One electron on the bare nuclei of C₃H₃F₃O (SMILES CC(=O)C(F)(F)F)

The 10 nuclei of C₃H₃F₃O are fixed by this idealized Z-matrix, in bohr and degrees:
C1
C2 C1 2.85
O3 C2 2.35 C1 121
C4 C2 2.85 C1 115 O3 180
F5 C4 2.55 C2 112 C1 −60
F6 C4 2.55 C2 112 C1 60
F7 C4 2.55 C2 114 C1 180
H8 C1 2.05 C2 110 O3 −120
H9 C1 2.05 C2 110 O3 120
H10 C1 2.05 C2 110 O3 0
One nonrelativistic electron in ℝ³ has H = −½Δ − Σ Zᵢ/rᵢ in atomic units. We enclose the deepest levels of this ion, C₃H₃F₃O⁵⁵⁺.

Bounds are rounded outwards (lower ones down, upper ones up). Percentages come from the printed numbers.

Near a nucleus Z, the other 9 attract by Φ + U₁ + U₂ + …, where the multipole Uₗ has the angular mean square (Mₗrˡ)²/(2l+1), so M₁ is the field. Its 1s level should be near e = −Z²/2 − Φ. Distances are shown rounded, but all sums use them unrounded.
O3: Φ = 6/4.53 + 6/2.35 + 6/4.60 + 2×9/6.34 + 9/5.22 + 2×1/5.86 + 1/4.76 ≈ 10.298, so e ≈ −42.298. The fields, 1.1 from C2, 0.33 from F7, 0.29 from C1, 0.28 from C4 and 5 more, combine to M₁ = 2.23; M₂ = 0.586 and M₃ = 0.203.
F5 and F6: Φ = 6/5.59 + 6/4.48 + 8/6.34 + 6/2.55 + 9/4.10 + 9/4.07 + 1/5.08 + 1/6.28 + 1/7.44 ≈ 10.929, so e ≈ −51.429. The fields at F5, 0.92 from C4, 0.54 from F7, 0.54 from F6, 0.30 from C2 and 5 more, combine to M₁ = 2.32; M₂ = 0.523 and M₃ = 0.147.
F7: Φ = 6/7.08 + 6/4.53 + 8/5.22 + 6/2.55 + 2×9/4.07 + 2×1/7.66 + 1/8.56 ≈ 10.864, so e ≈ −51.364. The fields, 0.92 from C4, 0.54 from F5, 0.54 from F6, 0.29 from O3 and 5 more, combine to M₁ = 2.33; M₂ = 0.525 and M₃ = 0.148.

Cutting space into disjoint balls and their exterior, with Neumann conditions, lowers every level. For a nucleus alone in a ball of radius d, the slopes of hydrogen's regular s and p solutions at Zd give floors, in units of Z²: F (d = 1) has its first two levels above −0.501×81 and −0.149×81; O (d = 0.7) has its first two levels above −0.503×64 and −0.181×64; C (d = 0.7) has no level under −0.522×36; H (d = 0.6) has no level under −2.557. In C4's ball the others attract by at most Σ Z/(distance − 0.7) ≈ 6/4.11 + 6/2.15 + 8/3.90 + 3×9/1.85 + 2×1/4.59 + 1/5.85, which rounds up to 21.6. The exterior's potential is harmonic, so it is lowest on some ball's surface. For each ball, here are that attraction, the floors under its first two levels, and the floor under the potential on its surface.
ball | others | first | second | surface
C1 | 13.7 | −32.5 | – | −22.3
C2 | 18.5 | −37.3 | – | −27.1
O3 | 12.6 | −44.8 | −24.2 | −24.1
C4 | 21.6 | −40.4 | – | −30.2
F5, F6 | 14.9 | −55.5 | −27.0 | −23.9
F7 | 14.8 | −55.4 | −26.9 | −23.8
H8 (the worst H) | 14.3 | −16.9 | – | −16.0
So at most 4 levels lie under ρ = −40.4, set by C4's first level, and the ground energy is at least −55.5, against −1568 for the united atom. The balls tried give no ρ a full hartree above the 1s levels of C, so those aren't enclosed.

With that count, Temple's lower bound lies about σ²/(−40.4 − e) under the energy of a trial function with variance σ². A plain 1s has σ² ≈ M₁²/Z² + 9M₂²/2Z⁴ + 45M₃²/Z⁶. The factor 1 + Σ Uₗ(1/(lZ²) + r/((l+1)Z)), over l ≤ L, cancels those multipoles and gains about 9M₁²/4Z⁴ + 15M₂²/2Z⁶ + 525M₃²/8Z⁸.
O3: σ² ≈ 2.23²/64 + 0.586²/910 + 0.203²/5825 ≈ 0.078, and with every remainder bounded it is at most 0.079, costing 0.079/1.90 = 0.042. Polarizing gains 0.0027 + 9.8×10⁻⁶ + 1.6×10⁻⁷, and leaves σ² ≤ 0.00063, 7.1×10⁻⁵, 5.9×10⁻⁵ for L = 1, 2, 3.
F5 and F6: σ² ≈ 2.32²/81 + 0.523²/1458 + 0.147²/11810 ≈ 0.067, and with every remainder bounded it is at most 0.067, costing 0.067/11.0 = 0.0061. Polarizing gains 0.0018 + 3.9×10⁻⁶ + 3.3×10⁻⁸, and leaves σ² ≤ 0.00031, 2.9×10⁻⁵, 2.6×10⁻⁵ for L = 1, 2, 3.
F7: σ² ≈ 2.33²/81 + 0.525²/1458 + 0.148²/11810 ≈ 0.067, and with every remainder bounded it is at most 0.068, costing 0.068/11.0 = 0.0062. Polarizing gains 0.0019 + 3.9×10⁻⁶ + 3.3×10⁻⁸, and leaves σ² ≤ 0.00031, 2.9×10⁻⁵, 2.6×10⁻⁵ for L = 1, 2, 3.

Lehmann's method treats the 4 functions together: if (H−λ)(H−ρ) is negative on the span of m of them, m levels lie between λ and ρ. Terms between sites are bounded by Cauchy–Schwarz. This and Ritz's upper bounds take 0.5 s of interval arithmetic. The table has each level's enclosure without polarization, its widths before rounding as L grows, and the best enclosure.
level | near | L=0 | widths at L=1, 2, 3 | best | width/Φ
1 | F5/F6 | [−51.4353, −51.4291] | 3×10⁻⁵, 2×10⁻⁶, 2×10⁻⁶ | [−51.431024, −51.431021] | 3×10⁻⁵%
2 | F5/F6 | [−51.4353, −51.4291] | 3×10⁻⁵, 2×10⁻⁶, 2×10⁻⁶ | [−51.431024, −51.431021] | 3×10⁻⁵%
3 | F7 | [−51.3702, −51.3640] | 3×10⁻⁵, 2×10⁻⁶, 2×10⁻⁶ | [−51.365900, −51.365897] | 3×10⁻⁵%
4 | O3 | [−42.340, −42.298] | 0.0003, 3×10⁻⁵, 3×10⁻⁵ | [−42.30091, −42.30087] | 0.0004%

F5 and F6, 4.10 apart, have an element of H − e of at most 2×10⁻⁹ between their functions. Levels 1 and 2 aren't resolved, and differ by at most 3.0×10⁻⁶. The F levels spread over at least 0.0651, from F5/F6 up to F7. To more digits O3's e is in [−42.2981194, −42.2981193], so level 4 lies between 0.00275 and 0.00280 below it. The balls' −55.5 was 7.9% too low.